Cutting an open chain of 16 sites into fragments: lower bounds in the Hubbard model

The 16 sites have one orbital each, and the 15 bonds are 1–2–…–16. The Hamiltonian is H = −t Σ hᵢⱼ + U Σ nᵢ↑nᵢ↓, where hᵢⱼ = Σσ (c†ᵢσ cⱼσ + h.c.) hops along a bond. Here t = 1 and U = 4, so energies are in units of t.

We bound E₀, the lowest energy of this finite lattice model with eight electrons, using interacting pieces of at most four sites.

Bounds are rounded outwards (lower ones down, upper ones up), unless marked “about”. Gaps and percentages come from the printed numbers.

From above, the best determinant found, which breaks spin symmetry with |n↑ − n↓| up to 0.45, gives −10.551 and a matrix-product state of bond dimension 200 gives E₀ ≤ −11.686, with a hopping energy of −12.9. For a lower bound, put xᵢ = nᵢ − 1 and qᵢ = xᵢ²/2. Since Σxᵢ = −8, the on-site terms equal 4Σqᵢ − 16, and any multiple μ(Σxᵢ + 8) can be subtracted. If H is cut into pieces, E₀ is at least the sum of their lowest eigenvalues, each taken over all electron numbers N and spins S (Anderson's bound).

Start with the stars (a site and its neighbours). A piece that lies inside a larger one is dropped. Each term is shared equally among those of the 14 pieces that contain it. Here μ = −3, which leaves a constant of 8. Like pieces share a row.

piece | how many | N, S | energy ≥
−h₁₂ − (1/2)h₂₃ + 4q₁ + 2q₂ + (4/3)q₃ + 3x₁ + (3/2)x₂ + x₃ | 2 | 1, 1/2 | −2.315
−(1/2)(h₂₃ + h₃₄) + 2q₂ + (4/3)(q₃ + q₄) + (3/2)x₂ + x₃ + x₄ | 2 | 1, 1/2 | −1.505
−(1/2)(h₃₄ + h₄₅) + (4/3)(q₃ + q₄ + q₅) + x₃ + x₄ + x₅ | 10 | 2, 0 | −1.417

So E₀ ≥ 8 − 2×2.315 − 2×1.505 − 10×1.417 = −13.810. The pieces' ground states disagree: ⟨h₃₄⟩ is 0.78 in {2, 3, 4} but 1.29 in {3, 4, 5} (the symmetry-averaged trial state has 0.88), and ⟨q₂⟩ is 0.227 in {1, 2, 3} but 0.407 in {2, 3, 4} (the trial state has 0.241). Moving a little of a term to the piece where it contributes the higher energy raises the sum.

The next table tunes the shares, then adds a free-electron piece that spans the whole graph (its minimum is −Σ|one-electron levels|), and then lets overlapping pieces trade terms Sᵢ·Sⱼ, xᵢxⱼ and longer hops that cancel in the sum. Each entry has its own tuned μ.

pieces | how many | sites in each | equal | tuned | free piece | trades | gap/hopping energy | seconds
bonds | 15 | 2 | −15.02 | −15.01 | −13.95 | −13.95 | 18% | 1.4
stars | 14 | 3 | −13.73 | −13.09 | −12.98 | −12.54 | 6.6% | 1.3
connected sets of four | 13 | 4 | −13.60 | −12.83 | −12.79 | −12.25 | 4.4% | 2.1

For the connected sets of four, the three steps remove 40%, 2% and 28% of the equal shares' gap. Without the free piece, the tuned bonds do worse than simply dropping U, which gives about −14.02.

Here is a whole certificate on the connected sets of four, with the shares from the column “tuned” rounded. Here μ = −2.71, which leaves a constant of 5.68. Copies are images under the twofold symmetry of H. A piece's slack is its mean in the symmetry-averaged trial state less its bound.

piece | copies | N, S | energy ≥ | slack
−h₁₂ − 0.75h₂₃ − 0.12h₃₄ + 4q₁ + 3.63q₂ + 1.88q₃ − 0.19q₄ + 2.71x₁ + 2.58x₂ + 1.42x₃ + 0.02x₄ | 2 | 3, 1/2 | −2.640 | 0.048
−0.25h₂₃ − 0.64h₃₄ − 0.39h₄₅ + 0.37q₂ + 1.84q₃ + 2.4q₄ + 0.65q₅ + 0.13x₂ + 1.18x₃ + 1.59x₄ + 0.37x₅ | 2 | 2, 0 | −1.413 | 0.110
−0.24h₃₄ − 0.49h₄₅ − 0.31h₅₆ + 0.28q₃ + 1.72q₄ + 1.78q₅ + 0.45q₆ + 0.11x₃ + 1.09x₄ + 1.18x₅ + 0.24x₆ | 2 | 3, 1/2 | −1.144 | 0.113
−0.12h₄₅ − 0.44h₅₆ − 0.3h₆₇ + 0.07q₄ + 1.2q₅ + 1.64q₆ + 0.52q₇ + 0.01x₄ + 0.82x₅ + 1.13x₆ + 0.34x₇ | 2 | 2, 0 | −1.028 | 0.079
−0.25h₅₆ − 0.44h₆₇ − 0.21h₇₈ + 0.37q₅ + 1.53q₆ + 1.42q₇ + 0.26q₈ + 0.34x₅ + 1.15x₆ + 1.06x₇ + 0.26x₈ | 2 | 2, 0 | −1.280 | 0.079
−0.26h₆₇ − 0.52h₇₈ − 0.24h₈₉ + 0.38q₆ + 1.7q₇ + 1.68q₈ + 0.31q₉ + 0.19x₆ + 1.13(x₇ + x₈) + 0.15x₉ | 2 | 2, 0 | −1.155 | 0.094
−0.27(h₇₈ + h₉,₁₀) − 0.52h₈₉ + 0.36(q₇ + q₁₀) + 1.75(q₈ + q₉) + 0.18(x₇ + x₁₀) + 1.17(x₈ + x₉) | 1 | 2, 0 | −1.202 | 0.111

So E₀ ≥ 5.68 − 2×2.640 − 2×1.413 − 2×1.144 − 2×1.028 − 2×1.280 − 2×1.155 − 1.202 = −12.842. The slacks of all copies add up to 1.157, which is this certificate's gap up to rounding, and 20% of that lies in the piece on {3, 4, 5, 6} and its image. The best entry in the table of all the cuts gives −12.25 ≤ E₀ ≤ −11.686.